H₂⁺ in a hard spheroid

Let r₁ and r₂ be the distances from z = −0.25 and z = 0.25 on the axis. An electron is kept to r₁ + r₂ < 2.5, with ψ = 0 on the boundary and H = −½∇² − 1/r₁ − 1/r₂, in atomic units. Enclose E, the lowest level with L_z = 0, in the 3D continuum.

Bounds are rounded outwards (lower ones down, upper ones up), as are the least and greatest ratios before they are added. Gaps come from the printed numbers.

Removing the wall and merging the charges gives E ≥ −2.

With ξ, η = (r₁ ± r₂)/0.5 and ψ = f(ξ)g(η), 2r₁r₂(H − ε)ψ/ψ = α(ξ) + β(η), where
  αf = (1 − ξ²)f″ − 2ξf′ − (0.125εξ² + ξ)f,
  βg = (η² − 1)g″ + 2ηg′ + 0.125εη²g.
For positive f and g that vanish at the wall, min α + min β ≥ 0 proves E ≥ ε, and max α + max β ≤ 0 proves E ≤ ε, since (H − ε)ψ/ψ then has one sign (Barta). Put ξ = 1 + 4t in f and η = 1 − 2t in g, with derivatives in t from now on. When a quotient's numerator and denominator are expanded in t^j(1 − t)^(n − j), it is a weighted mean of the ratios of their coefficients.

At ε = −0.84:
  αf = −(½t + t²)f″ − (0.5 + 2t)f′ − (0.895 + 3.16t − 1.68t²)f, and a finite α needs f″(1) = −(5/3)f′(1),
  f = (1 − t)(146 − 133t + 58t² − 10t³ − 2t⁴ + t⁵) = 146 − 279t + 191t² − 68t³ + 8t⁴ + 3t⁵ − t⁶,
  α = (8.83 − 26.825t + 89.15t² − 170.27t³ + 160.83t⁴ − 53.375t⁵ − 6.52t⁶ + 1.68t⁷)/(146 − 133t + 58t² − 10t³ − 2t⁴ + t⁵),
  with ratios 8.83/146 ≈ 0.06048, 34.985/889 ≈ 0.03935, 113.63/2326 ≈ 0.04885, 182.155/3395 ≈ 0.05365, 143.8/2988 ≈ 0.04813, 82.05/1586 ≈ 0.05173, 34.75/470 ≈ 0.07394, 3.5/60 ≈ 0.05833.
  βg = −(t − t²)g″ − (1 − 2t)g′ − (0.105 − 0.42t + 0.42t²)g,
  g = 15 − t + t²,
  β = (−0.575 + 0.405t − 0.825t² + 0.84t³ − 0.42t⁴)/(15 − t + t²),
  with ratios −0.575/15 ≈ −0.03833, −1.895/59 ≈ −0.03212, −3.06/88 ≈ −0.03477, −1.895/59 ≈ −0.03212, −0.575/15 ≈ −0.03833.
Since 0.0393 − 0.0384 > 0, E ≥ −0.84.

At ε = −0.76:
  αf = −(½t + t²)f″ − (0.5 + 2t)f′ − (0.905 + 3.24t − 1.52t²)f,
  f = (1 − t)(157 − 136t + 53t² − 6t³ − 3t⁴ + t⁵) = 157 − 293t + 189t² − 59t³ + 3t⁴ + 4t⁵ − t⁶,
  α = (4.415 − 31.1t + 117.315t² − 203.01t³ + 162.715t⁴ − 42.305t⁵ − 7.8t⁶ + 1.52t⁷)/(157 − 136t + 53t² − 6t³ − 3t⁴ + t⁵),
  with ratios 4.415/157 ≈ 0.0281, −0.195/963 ≈ −0.0002, 23.43/2534 ≈ 0.0092, 71.59/3714 ≈ 0.0193, 56.35/3278 ≈ 0.0172, 27.145/1743 ≈ 0.0156, 14.575/517 ≈ 0.0282, 1.75/66 ≈ 0.0265.
  βg = −(t − t²)g″ − (1 − 2t)g′ − (0.095 − 0.38t + 0.38t²)g,
  g = 16 − t + t²,
  β = (−0.52 + 0.175t − 0.555t² + 0.76t³ − 0.38t⁴)/(16 − t + t²),
  with ratios −0.52/16 ≈ −0.0325, −1.905/63 ≈ −0.0302, −3.15/94 ≈ −0.0335, −1.905/63 ≈ −0.0302, −0.52/16 ≈ −0.0325.
Since 0.029 − 0.030 < 0, E ≤ −0.76.

Polynomials fitted to flatten α and β do better, and are checked exactly. Numerical solutions guide the fits and each ε. The ranges are taken at ε ≈ E, and gaps are relative to the free level's binding 1/2 for charge 1. Degrees 2 and 3 gave no enclosure.
degree | range of α | range of β | lower | upper | relative gap | seconds
4 | 0.015 | 5.2e-7 | −0.826 | −0.775 | 0.10 | 0.3
6 | 0.0052 | 3.1e-10 | −0.804 | −0.790 | 0.028 | 0.2
8 | 4.8e-4 | 1.1e-13 | −0.7990 | −0.7977 | 0.0026 | 0.1
11 | 1.2e-5 | 2.0e-16 | −0.798460 | −0.798429 | 6.2e-5 | 0.1
15 | 7.8e-8 | 2.0e-16 | −0.79844501 | −0.79844481 | 4.0e-7 | 0.1
α and β approach the separation constants 0.03342 and −0.03342 (uncertified).

Varying the wall's ξ:
wall's ξ | lower | upper
3.8 | 0.73933 | 0.73934
5 | −0.79845 | −0.79844
6.6 | −1.44192 | −1.44190
8.2 | −1.63877 | −1.63872